Ising network of six spins with a uniform cavity mode

With Pauli matrices X, Y, Z, and no cut-off on the quanta, whose energy is the unit,
H = h + a†a + gV(a + a†), g = 0.4,
h = 0.25(X₁ + X₂ + X₃ + X₄ + X₅ + X₆) + 0.5(Z₁Z₂ + Z₁Z₃ + Z₁Z₄ + Z₁Z₆ + Z₂Z₃ + Z₂Z₄ + Z₂Z₅ + Z₂Z₆ + Z₃Z₄ + Z₃Z₅ + Z₄Z₅ + Z₄Z₆ + Z₅Z₆),
V = Z₁ + Z₂ + Z₃ + Z₄ + Z₅ + Z₆.
Enclose the lowest energy E.

Bounds are rounded outwards (lower ones down, upper ones up). Gaps come from the printed numbers.

h has the lowest level −2.86965. With |A|² = A†A, dropping |a + gV|² leaves h − 0.16V² ≥ −3.090, where
V² = 6 + 2(Z₁Z₂ + Z₁Z₃ + Z₁Z₄ + Z₁Z₅ + Z₁Z₆ + Z₂Z₃ + Z₂Z₄ + Z₂Z₅ + Z₂Z₆ + Z₃Z₄ + Z₃Z₅ + Z₃Z₆ + Z₄Z₅ + Z₄Z₆ + Z₅Z₆).
The bound ignores the commutators
C = [h, V] = −0.5i(Y₁ + Y₂ + Y₃ + Y₄ + Y₅ + Y₆),
D = [V, C] = −X₁ − X₂ − X₃ − X₄ − X₅ − X₆,
C†C = 1.5 + 0.5(Y₁Y₂ + Y₁Y₃ + Y₁Y₄ + Y₁Y₅ + Y₁Y₆ + Y₂Y₃ + Y₂Y₄ + Y₂Y₅ + Y₂Y₆ + Y₃Y₄ + Y₃Y₅ + Y₃Y₆ + Y₄Y₅ + Y₄Y₆ + Y₅Y₆).

Eigenstates have ⟨[H, Va]⟩ = ⟨(C − V)a − gV²⟩ = 0. Adding cg times this and its adjoint turns the square into |a + g(1 − c)V − gcC|², and leaves h − g²[(1 + c²)V² − c(1 − c)D + c²C†C]. Its lowest level, a lower bound on E for any c, is at least −3.025 at c = 0.15, −3.017 at 0.2, −3.015 at 0.25, −3.019 at 0.3 and −3.045 at 0.4 (near the best of eleven values tried, 10 ms in all). For c = 0.25 the operator is
h − 0.17V² + 0.03D − 0.01C†C = −1.035 + 0.22(X₁ + X₂ + X₃ + X₄ + X₅ + X₆) − 0.005(Y₁Y₂ + Y₁Y₃ + Y₁Y₄ + Y₁Y₅ + Y₁Y₆ + Y₂Y₃ + Y₂Y₄ + Y₂Y₅ + Y₂Y₆ + Y₃Y₄ + Y₃Y₅ + Y₃Y₆ + Y₄Y₅ + Y₄Y₆ + Y₅Y₆) + 0.16(Z₁Z₂ + Z₁Z₃ + Z₁Z₄ + Z₁Z₆ + Z₂Z₃ + Z₂Z₄ + Z₂Z₅ + Z₂Z₆ + Z₃Z₄ + Z₃Z₅ + Z₄Z₅ + Z₄Z₆ + Z₅Z₆) − 0.34(Z₁Z₅ + Z₃Z₆).

The adiabatic bound works with the coordinate q = (a + a†)/2 instead. The zero-point energy of an oscillator of frequency κ gives a†a ≥ (1 − κ²)q² − (1 − κ)/2, and what is left can be minimized at each q. The lowest level of h + 0.8qV is concave in q, so it lies above its chords, and its slope is at most 4.8 in size. At q = 0, ±0.4, …, ±2.8 it is at least −2.87, −2.941, −3.22, −3.739, −4.443, −5.383, −6.541, −7.837. With κ = 0.55 the worst piece is −2.87 − 0.1775q + 0.6975q² − 0.225, at q ≈ 0.127, so E ≥ −3.107. A finer and wider grid gives −3.071 at κ = 0.6, and a coherent state at q = 0 gives E ≤ −2.869.

Ritz gives −2.935 with 1 quantum, −2.9509 with 2, −2.95523 with 4 and −2.9554212 with 8. From below, E ≥ x if every 64×64 pivot Fₙ = h + n − x − (n + 1)g²VFₙ₊₁⁻¹V is positive, where a completed square shows Fₙ ≥ n/2 for large n. With that and Ritz at 30 quanta, E is in [−2.9554218, −2.9554217] (70 ms). Relative to the shift from h's level (≈ 0.0858) the gaps are 157% (square), 69% (commutator) and 135% (adiabatic).

uncertified means | h | V² | D | C†C
lowest level at c = 0 | −2.76 | 2.04 | 3.96 | 2.09
at c = 0.25 | −2.79 | 1.87 | 3.75 | 2.08
Ritz state, with ⟨a†a⟩ ≈ 0.074 | −2.77 | 1.52 | 3.25 | 2.49

As g varies, with the lower bounds on the left:
g | square | commutator (c) | adiabatic (κ) | E | coherent state
0.1 | −2.880 | −2.876 (0.25) | −2.885 (0.97) | [−2.874, −2.873] | −2.869
0.2 | −2.910 | −2.896 (0.25) | −2.920 (0.9) | [−2.886, −2.885] | −2.869
0.3 | −2.972 | −2.936 (0.25) | −2.970 (0.8) | [−2.910, −2.909] | −2.869
0.4 | −3.090 | −3.015 (0.25) | −3.071 (0.6) | [−2.956, −2.955] | −2.869
0.6 | −6.596 | −6.593 (0.01) | −7.049 (0) | [−6.556, −6.555] | −6.542
0.8 | −16.585 | −16.585 (0) | −17.075 (0) | [−16.575, −16.574] | −16.572